Bounds from concavity in the Hubbard model on a chain with hexagons and five sites per cell at n = 1

Spin-½ electrons move on an infinite one-dimensional lattice with sites A, B, C, D and E in each cell. Each cell's bonds, with the far end's cell offset in brackets, are of four types:
  α: A–E, C–E
  β: B–D
  γ: D–E
  δ: B–E(1), E–B(1)
Coordination numbers are 1 for A and C, 3 for B, 2 for D, and 5 for E.

  H = −Σ_bonds t T_ij + Σ_sites (U/2) q_i²,

with T_ij = Σ_σ (c†_iσ c_jσ + h.c.) and q_i = n_i − 1. Here t = 1 and U = 4. There is n = 1 electron per site, and e is the ground-state energy per site. What do energy bounds at other values of U prove about w = ⟨∂H/∂U⟩ per site, in any ground state at U = 4?

Bounds on e and w are rounded outwards (lower ones down, upper ones up). Gaps come from the printed numbers.

Here w = 0.2⟨q_i² on A and C⟩ + 0.1⟨q_i² on B⟩ + 0.1⟨q_i² on D⟩ + 0.1⟨q_i² on E⟩, averaged over equivalent terms. The ground state at U = 4 is a trial state at any other U, so e(U) ≤ e(4) + (U − 4)w. A lower bound at a larger U therefore limits w from below, and one at a smaller U from above.

Lower bounds come from Anderson's argument. In a symmetry-averaged state equivalent terms have equal means, so one cell of H has the same mean as any cluster operator h with the same total coefficient for each type of term. That mean is at least the lowest level of h over all particle numbers, or the sum of these if several clusters share h. The equivalent sites are A ~ C. The coefficients are optimized on the sites A0 B0 D0 E0 (I) and E0 B1 D1 E2 (II), and then on B0 A1 C1 D1 E1 B2 D2 E3, there with T_ij and S_i·S_j allowed on further pairs (S_i the spin at i), in 7 s a point. Sites are named by position, so B1 is site B of cell 1. Upper bounds are from matrix-product states of bond dimension up to 56. The gap between the two is given relative to the energy that the upper bound gains over uncorrelated sites, filled at random so as to minimize just the on-site terms. These have energy 0.

At U = 4, with sites numbered from 1 as listed, the coefficients on four sites round to
  h on I = −2 T_14 − 0.19 T_23 − T_34 + 4 q_1² − 0.08 q_2² + 1.37 q_3² + 1.63 q_4².
  h on II = −0.81 T_23 − 2(T_12 + T_24)/2 + 2.08 q_2² + 0.63 q_3² + 0.37(q_1² + q_4²)/2.
With 0, 1, 2, … electrons the lowest levels are about 6.92, 1.71, −1.38, −2.490, −2.490, −2.490, −1.38, 1.71, 6.92 on I; 3.08, 0.03, −1.68, −2.06, −2.178, −2.06, −1.68, 0.03, 3.08 on II. The proved minima give e ≥ [−2.4905 − 2.1777]/5 ≥ −0.934.

At U = 8, the coefficients on four sites round to
  h on I = −2 T_14 − 0.27 T_23 − T_34 + 8 q_1² − 0.07 q_2² + 3.05 q_3² + 2.45 q_4².
  h on II = −0.73 T_23 − 2(T_12 + T_24)/2 + 4.07 q_2² + 0.95 q_3² + 1.55(q_1² + q_4²)/2.
The levels are about 13.43, 4.77, 0.66, −1.664, −1.665, −1.664, 0.66, 4.77, 13.43 on I; 6.57, 1.85, −0.02, −0.80, −1.342, −0.80, −0.02, 1.85, 6.57 on II. The proved minima give e ≥ [−1.6650 − 1.3424]/5 ≥ −0.602.

The table's other lower bounds, including all those on 8 sites, come from separate certificates that are not shown. Unless stated otherwise, what follows uses the better lower bound in each row.
U | lower bound, 4 sites | lower bound, 8 sites | upper bound | gap
0 | −1.588 | −1.231 | – | –
1 | −1.378 | −1.049 | – | –
2 | −1.203 | −0.897 | −0.824 | 8.9%
3 | −1.057 | −0.771 | – | –
4 | −0.934 | −0.667 | −0.586 | 14%
6 | −0.741 | −0.511 | – | –
8 | −0.602 | −0.405 | −0.342 | 18%
12 | −0.427 | −0.280 | – | –
16 | −0.326 | −0.212 | – | –

The chords from U = 4 are:
  to 0: w ≤ (−0.586 + 1.231)/4 ≤ 0.162
  to 1: w ≤ (−0.586 + 1.049)/3 ≤ 0.155
  to 2: w ≤ (−0.586 + 0.897)/2 ≤ 0.156
  to 3: w ≤ (−0.586 + 0.771) ≤ 0.185
  to 6: w ≥ (−0.511 + 0.586)/2 ≥ 0.037
  to 8: w ≥ (−0.405 + 0.586)/4 ≥ 0.045
  to 12: w ≥ (−0.280 + 0.586)/8 ≥ 0.038
  to 16: w ≥ (−0.212 + 0.586)/12 ≥ 0.031
So 0.045 ≤ w ≤ 0.155, from U = 8 and 1. The trial state has 0.094 (uncertified). With four sites the range is 0.021 to 0.251. The short chord to 6 is not the best, and over so small a step the gap 0.081 amounts to 0.041 in w.

At U = 2 the best chords go to 4 and 0: w ≥ (−0.667 + 0.824)/2 ≥ 0.078 and w ≤ (−0.824 + 1.231)/2 ≤ 0.204, against 0.146 in the trial state.
At U = 8 the best chords go to 16 and 4: w ≥ (−0.212 + 0.342)/8 ≥ 0.016 and w ≤ (−0.342 + 0.667)/4 ≤ 0.082, against 0.038 in the trial state.
These two ranges overlap, so they do not prove that w changes at all. Concavity also fills in the table: e(5) is at least the average of −0.667 and −0.511, so at least −0.589, and at most −0.586 + 1 × (0.155) ≤ −0.431.